The one-dimensional soft-Coulomb model of [B–He]³⁺

Four electrons on a continuous line repel by w(r) = 1/√(r² + 1), in atomic units. Fixed nuclei of charges 5 and 2 at x = −0.75 and 0.75 attract each with v(x) = −5/√((x + 0.75)² + 1) − 2/√((x − 0.75)² + 1). E is the lowest singlet, and E′ the lowest triplet. Nuclear repulsion is not included.

Bounds, including those on v, orbital energies and Onsager's cost, are rounded outwards (lower ones down, upper ones up). Gaps and the percentage recovered come from the printed numbers.

Cutting the line at ±9 with Neumann conditions can only lower E, and v ≥ −0.806 outside. With one, two, three or four electrons out there, their repulsion dropped and the rest bounded as below, the energy is at least −12.611 − 0.806 = −13.417, −9.834 − 2 × 0.806 = −11.446, −5.323 − 3 × 0.806 = −7.741 or −4 × 0.806 = −3.224. So a lower bound for |x| < 9 holds on the whole line, up to −13.417.

At the nuclei, v(−0.75) = −5 − 2/√3.25 = −6.109 and v(0.75) = −5/√3.25 − 2 = −4.774. Inside the cuts, orbitals 1 to 6 have energies of at least −5.323, −4.022, −3.015, −2.263, −1.742, −1.372. Dropping w gives E ≥ −2 × 5.323 − 2 × 4.022 = −18.690.

Onsager: w is positive definite, so the four electrons with countercharges 2.2 and 1.3 at −0.75 and 0.75 have energy ≥ 0, self-terms included. In place of their repulsion, v becomes −2.8/√((x + 0.75)² + 1) − 0.7/√((x − 0.75)² + 1), at a cost of ½(4 + 2.2² + 1.3²)w(0) + 2.86w(1.5) ≤ 6.852. The new levels inside the cuts give E ≥ −2 × 2.589 − 2 × 1.680 − 6.852 = −15.390, recovering 84% of w's effect (about 3.93).

A preliminary trial state gives E ≤ −14.75. Bazley's inequality w ≥ P[P(w + c)⁻¹P]⁻¹P − c holds for any projection P and shift c > 0. If P keeps the orbital products with energy under the cutoff −14.75 + 6c, all others stay at or above −14.75, and a finite matrix gives the bound. Projected singly, the pairs in the orbitals (1,1,2,2), even or odd under exchange, would trade means for harmonic means:
pair | number | ⟨w⟩ | 1/⟨1/(w + 0.2)⟩ − 0.2
(1,1) even | 1 | 0.822 | 0.791
(1,2) odd | 3 | 0.690 − 0.095 ≈ 0.595 | 0.564
(1,2) even | 1 | 0.690 + 0.095 ≈ 0.785 | 0.744
(2,2) even | 1 | 0.664 | 0.592
First order is about −18.690 + 0.822 + 3 × 0.595 + 0.785 + 0.664 ≈ −14.634. The cutoff −13.55 keeps 51 singlets and gives −14.772. The best trial state's main configurations in the first eight orbitals have these uncertified weights.
orbitals | energy | in that matrix's lowest state | in the best trial state
(1,1,2,2) | −2 × 5.323 − 2 × 4.022 = −18.690 | 0.9277 | 0.9249
(1,1,2,4) | −2 × 5.323 − 4.022 − 2.263 = −16.931 | 0.0461 | 0.0474
(1,2,2,3) | −5.323 − 2 × 4.022 − 3.015 = −16.382 | 0.0168 | 0.0176
(1,1,3,3) | −2 × 5.323 − 2 × 3.015 = −16.676 | 0.0047 | 0.0049
(1,1,2,3) | −2 × 5.323 − 4.022 − 3.015 = −17.683 | 0.0037 | 0.0038
(1,1,2,6) | −2 × 5.323 − 4.022 − 1.372 = −16.040 | 0.0005 | 0.0005
all others | – | 0.0005 | 0.0009

Rayleigh–Ritz with walls at ±9 gives upper bounds, and gaps are relative to w's effect, 3.93.
c | cutoff | Neumann states | lower | upper | gap | time
0.2 | −13.55 | 51 | −14.772 | −14.758 | 0.36% | 80 ms
0.5 | −11.75 | 168 | −14.7628 | −14.7588 | 0.10% | 0.15 s
1 | −8.75 | 771 | −14.76002 | −14.75922 | 0.020% | 0.56 s
With fewer states, Neumann cuts at ±2 give −15.286 inside but only −17.578 outside, and walls there give −13.890. Neumann cuts at ±4 give −14.765 inside and −14.495 outside, and walls there give −14.755. Altogether −14.76002 ≤ E ≤ −14.75922.

The same method encloses the other state.
state | bound without w (inside the cuts) | main orbitals and weight | lower | upper | minus E
lowest triplet | −17.683 | (1,1,2,3), 89% | −14.10599 | −14.10516 | [0.65323, 0.65486]

Moving the two nuclei gives:
distance | nuclear repulsion | that plus E | E′ − E
0.5 | 10w(0.5) = 8.9443 | [−6.7565, −6.7553] | [0.7053, 0.7092]
1 | 10w(1) = 7.0711 | [−8.23275, −8.23179] | [0.69795, 0.70132]
1.5 | 10w(1.5) = 5.547002 | [−9.21302, −9.21221] | [0.65323, 0.65486]
2 | 10w(2) = 4.4721 | [−9.7013, −9.6995] | [0.5554, 0.5592]
3 | 10w(3) = 3.1623 | [−9.9582, −9.9567] | [0.2868, 0.2918]
The total falls at each step outwards.